Ten s and d bosons between the U(5), O(6) and SU(3) limits: the lowest L = 6 level

In the interacting boson model of a nucleus, ten bosons occupy one s and five d states. With n_d the number of d bosons, d̃_m = (−1)^m d_(−m) and T_k = [d† × d̃] coupled to rank k,
H = −Q·Q + 5 T₃·T₃, Q = d†s + s†d̃ − 0.6 (√7/2) T₂,
in units of the quadrupole strength. Bound E, the lowest energy with angular momentum L = 6.

After allowing for any numerical error, bounds are rounded outwards (lower ones down, upper ones up), and gaps come from the printed numbers. In the pair matrices, diagonal elements are rounded down, and the others away from zero.

Q = 0.4 Q′ + 0.6 Q″ mixes generators of O(6) and SU(3), so Q·Q = 0.4 Q′·Q′ + 0.6 Q″·Q″ − 0.42 T₂·T₂. In the labels σ of O(6) and τ of O(5), Q′·Q′ = σ(σ + 4) − τ(τ + 3), while Q″·Q″ = C/2 − 3L(L + 1)/8 with the SU(3) Casimir C = λ² + μ² + λμ + 3λ + 3μ, and T₂·T₂ = [4n_d(n_d + 5) − 4τ(τ + 3) + L(L + 1)]/14. Also T₃·T₃ = τ(τ + 3)/2 − L(L + 1)/10. So at L = 6, H = f − 0.4 σ(σ + 4) − 0.3 C, with f = 0.6 n_d + 0.12 n_d² + 2.78 τ(τ + 3) − 10.29, and E is at least the sum of the parts' minima. This L allows τ = 3, 4, 5, 6, 7, … with n_d = τ, τ + 2, …, and f is least at n_d = 3, τ = 3. With σ ≤ 10 and C ≤ 20·23 (at λ = 20, μ = 0), E ≥ 42.63 − 56 − 138 ≥ −151.37. The first two parts both conserve τ, and together are tridiagonal in n_d, since σ(σ + 4) = 10·14 − P†P with P = d̃·d̃ − s². At τ = 3 the diagonal is (3.43, 6.55, 17.03, 34.87) and the off-diagonal −0.4·(√924, √1040, √540), with no eigenvalue below −10.53. Next, τ = 4 has none below 18.08, τ = 5 none below 52.50 and τ = 6 none below 92.77, nor do the remaining τ. So E ≥ −10.53 − 138 ≥ −148.53.

H is also a sum over 45 pairs, once one-body terms are shared among 9 partners. On the pair states (s², d²) of spin 0, (sd, d²) of spin 2 and d² of spin 4, the pair Hamiltonian, rounded so that its lowest eigenvalues can only fall, is [−1.1112, −4.4722; −4.4722, −14.0667], [−1.9589, 2.245; 2.245, 9.4633] and 1.8333, with lowest eigenvalues ≥ −15.4606, −2.3844 and 1.8333. So E ≥ 45·(−15.4606) ≥ −695.73. Fixing ⟨L·L⟩ = 42 gives −280.76. That optimum is no state, since its unrounded moments give ⟨|d†s − s†d̃|²⟩ ≈ −82 and ⟨T₃·T₃⟩ ≈ −26.

Squares of one-body operators can't be negative, so they can be subtracted from H first, as can any multiple of L·L − 42, which vanishes in this sector. The best choice, rounded, is O₁†·O₁ + 4.6 T₃·T₃ + 0.37 (L·L − 42), with O₁ = −0.3 d†s + 0.4 s†d̃. The pair matrices become [−0.8658, −3.9355; −3.9355, 1.6386], [−2.8936, 2.245; 2.245, 2.7086] and −3.6614, with lowest eigenvalues ≥ −3.7436, −3.6823 and −3.6614. So E ≥ 45·(−3.7436) ≥ −168.47. Unrounded, the bound is −166.33. Reoptimized, it falls to −167.63 without the squares of rank 2 and −224.41 without T₃·T₃, while any other one kind can be left out to these digits.

The lowest L = 6 states of the three symmetry limits, and diagonalization (122 states), give upper bounds. The relaxations' moments are uncertified.
source | bound on E | ⟨n_d⟩ | ⟨n_d²⟩ | ⟨Q·Q⟩ | ⟨T₃·T₃⟩
U(5) vibrator | ≤ −58.96 | 3.00 | 9.00 | 82.97 | 4.80
O(6) γ-soft rotor | ≤ −105.78 | 4.91 | 26.18 | 129.78 | 4.80
SU(3) rotor | ≤ −113.49 | 6.68 | 46.75 | 161.99 | 9.70
diagonalization | ≤ −127.56 | 5.72 | 34.91 | 160.34 | 6.55
with squares (40 ms) | ≥ −166.33 | 5.86 | 40.22 | 166.33 | 0.00
pairs and L·L (20 ms) | ≥ −280.76 | 8.16 | 81.59 | 149.07 | −26.34
So −148.53 ≤ E ≤ −127.56, with the lower bound from the tridiagonal matrices. Relative to the quadrupole energy 160.34, the gaps are 15% for the separate Casimirs, 13% for the tridiagonal bound, 96% for pairs with ⟨L·L⟩ fixed and 24% with squares. Those last two fix only the mean of L·L, and mixing 1/10 of the true L = 20 level into the L = 0 one meets that at the energy (1/10)·82.50 + (9/10)·(−165.52) ≈ −140.72, which no positivity condition could exclude.

Two lower bounds and the upper bound, for even L up to 8:
L | tridiagonal | with squares | E ≤
0 | −189.59 | −181.49 | −165.52
2 | −179.66 | −179.37 | −158.63
4 | −165.99 | −174.38 | −145.49
6 | −148.53 | −166.33 | −127.56
8 | −127.27 | −154.84 | −105.81
E(2) − E(0) lies between −13.85 and 22.86, so these bounds don't order the two.